The fourth gap of the optical superlattice 3 cos 2x − 3 cos 8x

An atom on the infinite line has H = −d²/dx² + V with V = 3 cos 2x − 3 cos 8x, of period π, in recoil units. Bound the gap between bands 4 and 5.

Bounds are rounded outwards (lower ones down, upper ones up). Percentages, and bounds on the gap for this V, come from the printed numbers.

V is even, so by Floquet theory gap n lies between the levels aₙ and bₙ that grow out of cos nx and sin nx. Here they are a₄ and b₄, of period π. Adding the amplitudes gives V ≥ v = −6.

a₄ is the third level among 1, cos 2x, cos 4x, …, where
V × 1 = 3 cos 2x − 3 cos 8x
V cos 2x = 1.5 + 1.5 cos 4x − 1.5 cos 6x − 1.5 cos 10x
V cos 4x = 1.5 cos 2x − 1.5 cos 4x + 1.5 cos 6x − 1.5 cos 12x
Twice the mean of f(H − E)g, for f and g up to cos 4x, is the matrix

  [−2E, 3, 0]
  [3, 4 − E, 1.5]
  [0, 1.5, 14.5 − E]

At E = 14.72 its pivots in Gaussian elimination (exact in sign) are −29.4, −10.4 and −0.00395. As three are negative, min–max gives a₄ < 14.72. On the omitted waves H − E ≥ q² + v − E, where q ≥ 6 is the wave number. So the Schur complement is at least the matrix minus Σ uuᵀ/(q² + v − E), with u each wave's column of couplings. For the lower bound take E = 14.59:

omitted | u | denominator
cos 6x | (0, −1.5, 1.5) | 36 − 6 − 14.59 = 15.41
cos 8x | (−3, 0, 0) | 64 − 6 − 14.59 = 43.41
cos 10x | (0, −1.5, 0) | 100 − 6 − 14.59 = 79.41
cos 12x | (0, 0, −1.5) | 144 − 6 − 14.59 = 123.41

The entries that change are
(1, 1): −29.18 − 9/43.41 ≈ −29.38733
(2, 2): −10.59 − 2.25/15.41 − 2.25/79.41 ≈ −10.76434
(2, 3): 1.5 + 2.25/15.41 ≈ 1.64601
(3, 3): −0.09 − 2.25/15.41 − 2.25/123.41 ≈ −0.25424

The pivots become −29.4, −10.5 and 0.00483. As only two are negative, a₄ ≥ 14.59.

b₄ is the second level among sin 2x, sin 4x, sin 6x, …, where
V sin 2x = 1.5 sin 4x + 1.5 sin 6x − 1.5 sin 10x
V sin 4x = 1.5 sin 2x + 1.5 sin 4x + 1.5 sin 6x − 1.5 sin 12x
V sin 6x = 1.5 sin 2x + 1.5 sin 4x + 1.5 sin 8x − 1.5 sin 14x
Up to sin 6x the matrix is

  [4 − E, 1.5, 1.5]
  [1.5, 17.5 − E, 1.5]
  [1.5, 1.5, 36 − E]

At E = 17.52 its pivots are −13.5, 0.146 and −0.319. As two are negative, b₄ < 17.52. For the lower bound take E = 17.49:

omitted | u | denominator
sin 8x | (0, 0, 1.5) | 64 − 6 − 17.49 = 40.51
sin 10x | (−1.5, 0, 0) | 100 − 6 − 17.49 = 76.51
sin 12x | (0, −1.5, 0) | 144 − 6 − 17.49 = 120.51
sin 14x | (0, 0, −1.5) | 196 − 6 − 17.49 = 172.51

The entries that change are
(1, 1): −13.49 − 2.25/76.51 ≈ −13.5194
(2, 2): 0.01 − 2.25/120.51 ≈ −0.0087
(3, 3): 18.51 − 2.25/40.51 − 2.25/172.51 ≈ 18.4414

The pivots become −13.5, 0.158 and 1.00. As only one is negative, b₄ ≥ 17.49.

So 2.77 ≤ b₄ − a₄ ≤ 2.93. With other numbers of waves in each sector:

waves | a₄ | b₄ | uncertainty/gap | time
3 | [14.59, 14.72] | [17.498, 17.518] | 5.2% | 2 ms
4 | [14.622, 14.642] | [17.498, 17.518] | 1.4% | 2 ms
5 | [14.622, 14.642] | [17.498, 17.517] | 1.4% | 2 ms
6 | [14.622, 14.641] | [17.49935, 17.49949] | 0.67% | 3 ms
7 | [14.623667, 14.623732] | [17.49936158, 17.49936257] | 0.0023% | 3 ms
8 | [14.62366978, 14.62367071] | [17.49936159, 17.49936244] | 6.2×10⁻⁵% | 3 ms

The gap therefore lies in [2.87569088, 2.87569266].

Perturbatively, a₄ − b₄ is about twice the amplitude for scattering from wave number −4 to 4. Keeping only forward steps:
−4 → −2 → 0 → 2 → 4: 1.5×1.5×1.5×1.5/(12×16×12) ≈ 0.00220
−4 → 4: −1.5
Twice their sum is about −3.00, which is 1.04 times the true value.

Changing one amplitude:

amplitude of cos 8x | a₄ − b₄
3 | [2.88, 2.89]
0 | [0.00432, 0.00433]
−1.5 | [−1.44, −1.43]
−3 | [−2.88, −2.87]
−6 | [−5.76, −5.75]
−9 | [−8.63, −8.62]

The change of sign proves that gap 4 closes for some amplitude between −1.5 and 0.